The transverse-field Ising model on a 10-site fragment of the face-centred cubic lattice, at Γ = 4

With Pauli matrices on 10 sites, H = C − Γ Σ Xᵢ and C = Σ J ZᵢZⱼ over 15 bonds:
J = 1 on 1–3, 2–3, 3–6, 3–7, 4–8, 5–6, 5–8, 8–9, 8–10
J = −1 on 1–2, 3–5, 4–5, 6–7, 6–8, 9–10
Bound the lowest energy E₀.

Bounds are rounded outwards (lower ones down, upper ones up), and the values g(b) are rounded down before they are summed. Errors come from the printed bounds.

C is least, −15, in 2 configurations, such as {1,2,6,7,8} down. So −15 − 10×4 = −55 ≤ E₀ ≤ −40, the energy with every X = 1. Give each site half of its bonds' energy, of size at most ½Σ|J|. Xᵢ anticommutes with that, so E₀ ≥ −6×√(4² + 1²) − 2×√(4² + 2²) − 2×√(4² + 2.5²) ≥ −43.117.

No off-diagonal element is positive, so E₀ ≥ min Hψ/ψ over configurations, for any ψ > 0 (Barta). Take ψ = r^(C/2) with r = 0.8774. If flipping site i raises C by 2bᵢ, then Hψ/ψ = Σ g(bᵢ) with g(b) = −b/2 − 4×0.8774ᵇ, which is at least −4.58 at b = 5, −4.371 at 4, −4.202 at 3, −4.08 at 2, −4.01 at 1, −4 at 0, −4.059 at −1, −4.196 at −2, −4.422 at −3, −4.75 at −4, −5.193 at −5. The worst configuration at each value of C:
C | configurations | down spins of the worst | Hψ/ψ
−15 | 2 | {1,2,6,7,8} | 2g(5) + 2g(4) + 6g(2) ≥ −42.382
−11 | 16 | {1,6,7,8} | g(5) + 2g(4) + g(3) + 4g(2) + g(0) + g(−2) ≥ −42.04
−9 | 10 | {3,4,5,8} | g(5) + 7g(2) + g(0) + g(−1) ≥ −41.199
−7 | 52 | {1,3,4,5,9} | 2g(4) + 2g(3) + 2g(2) + 2g(0) + 2g(−2) ≥ −41.698
−5 | 80 | {1,2,6,7} | g(5) + 5g(2) + 3g(0) + g(−5) ≥ −42.173
−3 | 112 | {1,2,5,6,8} | g(3) + 4g(2) + g(1) + 2g(0) + g(−2) + g(−4) ≥ −41.478
−1 | 212 | {1,2,6} | g(3) + 3g(2) + 4g(0) + g(−2) + g(−5) ≥ −41.831
1 | 186 | {3,5,6} | g(3) + 2g(2) + 4g(0) + g(−2) + g(−3) + g(−4) ≥ −41.73
3 | 192 | {1,6} | g(2) + g(1) + 5g(0) + 2g(−2) + g(−5) ≥ −41.675
5 | 144 | {1,2,3,6,7} | 8g(0) + 2g(−5) ≥ −42.386
7 | 18 | {5,6} | 4g(0) + 4g(−2) + 2g(−3) ≥ −41.628
So Barta's bound is E₀ ≥ −42.386.

The eigenvector certifies −41.11807 ≤ E₀ ≤ −41.11806. It has mean X ≈ 0.97, and weight ≈ 0.015 on the 2 minima of C. Optimized Barta and Rayleigh bounds, with sizes counted after symmetry, and errors from that upper end relative to the 1.11806 that it gains below −40:
  log ψ ∝ C (1 parameter): −42.382 (113%) and −41.104 (1.3%)
  a weight per bond (7 parameters): −41.958 (75%) and −41.105 (1.2%)
  + ZᵢZⱼ at distance 2 (13 parameters): −41.328 (19%) and −41.11756 (0.045%)
  + all ZᵢZⱼ (17 parameters): −41.239 (11%) and −41.11784 (0.020%)
  + any function of each bᵢ (22 parameters): −41.141 (2.1%) and −41.11804 (<0.01%)
Minimizing ⟨H⟩ subject only to ⟨O†O⟩ ≥ 0 needs no enumeration. It gives −41.155 (3.3%; 55 moments) with O spanned by 1 and single Paulis, −41.155 (3.3%; 122 moments) with bond ZZ too and −41.11826 (0.018%; 694 moments, 0.6 s) with all bond strings.

The two simple lower bounds at other fields, each retuned:
Γ | anticommutation ≥ | r | Barta ≥ | E₀ ≤
0.25 | −15.25 | 0.49 | −15.41 | −15.12
1 | −18.35 | 0.666 | −18.32 | −16.94
3 | −34.00 | 0.841 | −33.27 | −31.60
10 | −101.32 | 0.9498 | −100.88 | −100.39